Ground-state bootstrap of an anharmonic well in a magnetic field

A spinless particle of unit mass and charge moves in ℝ², with ħ = 1, in a uniform field B = 2 across the plane. H = ½(p − A)² + V, with A = ½B(−y, x) and
  V = 0.5(x² + y²) + 0.5(x² + y²)² − x²y² + 0.5(x² + y²)³ − 0.25x.
Bound the ground energy E₀ on both sides.

Bounds, including those on V and trial energies, are rounded outwards (lower ones down, upper ones up). Widths and growth factors come from the printed numbers.

Expanded,
  H = 0.5p_x² + 0.5p_y² − xp_y + yp_x + 0.5x⁶ + 1.5x⁴y² + 1.5x²y⁴ + 0.5y⁶ + 0.5x⁴ + 0.5y⁴ + x² + y² − 0.25x.
Means are averaged over the symmetry y → −y with complex conjugation. The equations of motion are
  i[H, x] = p_x + y
  i[H, y] = p_y − x
  i[H, p_x] = p_y − 3x⁵ − 6x³y² − 3xy⁴ − 2x³ − 2x + 0.25
  i[H, p_y] = −p_x − 3x⁴y − 6x²y³ − 3y⁵ − 2y³ − 2y
and stationarity gives
  O = y: ⟨p_y⟩ − ⟨x⟩ = 0
  O = p_x: ⟨p_y⟩ − 3⟨x⁵⟩ − 6⟨x³y²⟩ − 3⟨xy⁴⟩ − 2⟨x³⟩ − 2⟨x⟩ + 0.25 = 0
  O = xy: ⟨xp_y⟩ + ⟨yp_x⟩ − ⟨x²⟩ + ⟨y²⟩ = 0
  O = xp_x: ⟨p_x²⟩ + ⟨xp_y⟩ + ⟨yp_x⟩ − 3⟨x⁶⟩ − 6⟨x⁴y²⟩ − 3⟨x²y⁴⟩ − 2⟨x⁴⟩ − 2⟨x²⟩ + 0.25⟨x⟩ = 0
  O = yp_y: ⟨p_y²⟩ − ⟨xp_y⟩ − ⟨yp_x⟩ − 3⟨x⁴y²⟩ − 6⟨x²y⁴⟩ − 3⟨y⁶⟩ − 2⟨y⁴⟩ − 2⟨y²⟩ = 0
No operator lowers the ground energy, so ⟨O†[H, O]⟩ ≥ 0:
  O = x − iy: −⟨xp_y⟩ + ⟨yp_x⟩ + ⟨x²⟩ + ⟨y²⟩ + 1 ≥ 0
  O = p_x + ip_y: −⟨p_x²⟩ − ⟨p_y²⟩ + 3⟨x⁵p_y⟩ − 3⟨x⁴yp_x⟩ + 6⟨x³y²p_y⟩ − 6⟨x²y³p_x⟩ + 3⟨xy⁴p_y⟩ − 3⟨y⁵p_x⟩ + 2⟨x³p_y⟩ − 2⟨y³p_x⟩ + 2⟨xp_y⟩ − 2⟨yp_x⟩ − 0.25⟨p_y⟩ + 9⟨x⁴⟩ + 18⟨x²y²⟩ + 9⟨y⁴⟩ + 3⟨x²⟩ + 3⟨y²⟩ + 2 ≥ 0
  O = p_x − ip_y: ⟨p_x²⟩ + ⟨p_y²⟩ − 3⟨x⁵p_y⟩ + 3⟨x⁴yp_x⟩ − 6⟨x³y²p_y⟩ + 6⟨x²y³p_x⟩ − 3⟨xy⁴p_y⟩ + 3⟨y⁵p_x⟩ − 2⟨x³p_y⟩ + 2⟨y³p_x⟩ − 2⟨xp_y⟩ + 2⟨yp_x⟩ + 0.25⟨p_y⟩ + 9⟨x⁴⟩ + 18⟨x²y²⟩ + 9⟨y⁴⟩ + 3⟨x²⟩ + 3⟨y²⟩ + 2 ≥ 0
  O = p_x − ix: −⟨p_x²⟩ + ⟨xp_y⟩ − ⟨yp_x⟩ − 3⟨x⁶⟩ − 6⟨x⁴y²⟩ − 3⟨x²y⁴⟩ + 5.5⟨x⁴⟩ + 9⟨x²y²⟩ + 1.5⟨y⁴⟩ + ⟨x²⟩ + 0.25⟨x⟩ + 1.5 ≥ 0
  O = p_y − iy: −⟨p_y²⟩ + ⟨xp_y⟩ − ⟨yp_x⟩ − 3⟨x⁴y²⟩ − 6⟨x²y⁴⟩ − 3⟨y⁶⟩ + 1.5⟨x⁴⟩ + 9⟨x²y²⟩ + 5.5⟨y⁴⟩ + ⟨y²⟩ + 1.5 ≥ 0
Products of x and p are Weyl-ordered.

The lowest Landau level and V ≥ −0.03, which a sum of squares proves, give E₀ ≥ 0.97. With mixed moments, H equals 1.86 + v†Gv, where the positive pivots of G's Gaussian elimination show that it is a sum of squares:
  v = (p_y, ip_x, iy³, ix²y, x³, iy, x, 1), G = [0.5, −0.215, −0.314, −0.347, 0, −0.894, −0.5, 0; −0.215, 0.5, 0, 0, 0.254, 0.5, 0.984, −0.0541; −0.314, 0, 0.5, 0.75, −0.084, 0.25, 0.06, 0.0178; −0.347, 0, 0.75, 1.5, −0.093, 0, 0.066, 0.0197; 0, 0.254, −0.084, −0.093, 0.5, 0.072, 0.25, 0; −0.894, 0.5, 0.25, 0, 0.072, 1.942, 1.11, −0.0154; −0.5, 0.984, 0.06, 0.066, 0.25, 1.11, 2.109, −0.125; 0, −0.0541, 0.0178, 0.0197, 0, −0.0154, −0.125, 0.018], pivots ≈ 0.50, 0.41, 0.26, 0.30, 0.34, 0.0067, 0.0038, 0.0075
So E₀ ≥ 1.86.

By themselves, squares O†O with O above weight 3 add nothing, since their leading terms can't cancel. They count in the rows that impose both ⟨O†O⟩ ≥ 0 and ⟨O†[H, O]⟩ ≥ 0. The weights are 1 for x and y and 3 for each momentum. The table has the least and greatest ⟨H⟩ that the constraints allow, for all O up to a weight, from exactly checked semidefinite duals. The width between them is relative to E₀ − min V ≈ 1.95.

constraints | free moments | lower | upper | width | seconds
squares only | 27 | 1.882 | none | — | 0.03
both, weight 3 | 27 | 1.882 | 2.20 | 0.16 | 0.07
both, weight 4 | 48 | 1.910 | 1.9323 | 0.011 | 0.2
both, weight 5 | 76 | 1.92229 | 1.92331 | 5.2×10⁻⁴ | 0.9
both, weight 6 | 106 | 1.922780 | 1.922807 | 1.4×10⁻⁵ | 3
both, weight 7 | 148 | 1.92279145 | 1.92279148 | 1.5×10⁻⁸ | 14

A trial state with 46 oscillator states a mode gives E₀ ≤ 1.92279147. With constraints left out at weight 4, each bound's distance from the opposite end of the best interval, [1.92279145, 1.92279147], grows by the factor in brackets:

restriction | lower | upper
momenta appear in no product | 1.882 (×3.2) | 2.20 (×29)
no O above weight 3 mixes variables | 1.882 (×3.2) | 2.13 (×22)
⟨O†[H, O]⟩ ≥ 0 only to weight 3, stationarity kept | 1.884 (×3.0) | 1.9324 (×1.0)
⟨O†O⟩ only to weight 3 | 1.882 (×3.2) | 2.20 (×29)

With ⟨H⟩ at most the trial state's energy, the constraints bound other means, beside uncertified values.

mean of | certified at weight 4 | an optimum with squares only
L = xp_y − yp_x | [−0.002, 0.014] | 0.0039
x² + y² | [0.416, 0.430] | 0.43
x | [0.0499, 0.0591] | 0.057
x² − y² | [−0.005, 0.009] | 0.0025
(x² + y²)² | [0.330, 0.352] | 0.37

The trial states (x + iy)ᵐ exp(−(x² + y²)/4v) have energies
  m = 0: 0.25/v + 2v + 3v² + 24v³ ≤ 1.962 at v = 0.2
  m = 1: 0.5/v − 1 + 4v + 9v² + 96v³ ≤ 3.350 at v = 0.18
At B = 0, weight 4 and a trial state put the ground energy in [1.689, 1.705], so the diamagnetic shift is in [0.2177, 0.2338]. In other fields, at weight 4:

B | E₀ | ⟨xp_y − yp_x⟩
1 | [1.746, 1.768] | [−0.005, 0.010]
3 | [2.168, 2.190] | [0.001, 0.022]
4 | [2.496, 2.517] | [0.006, 0.031]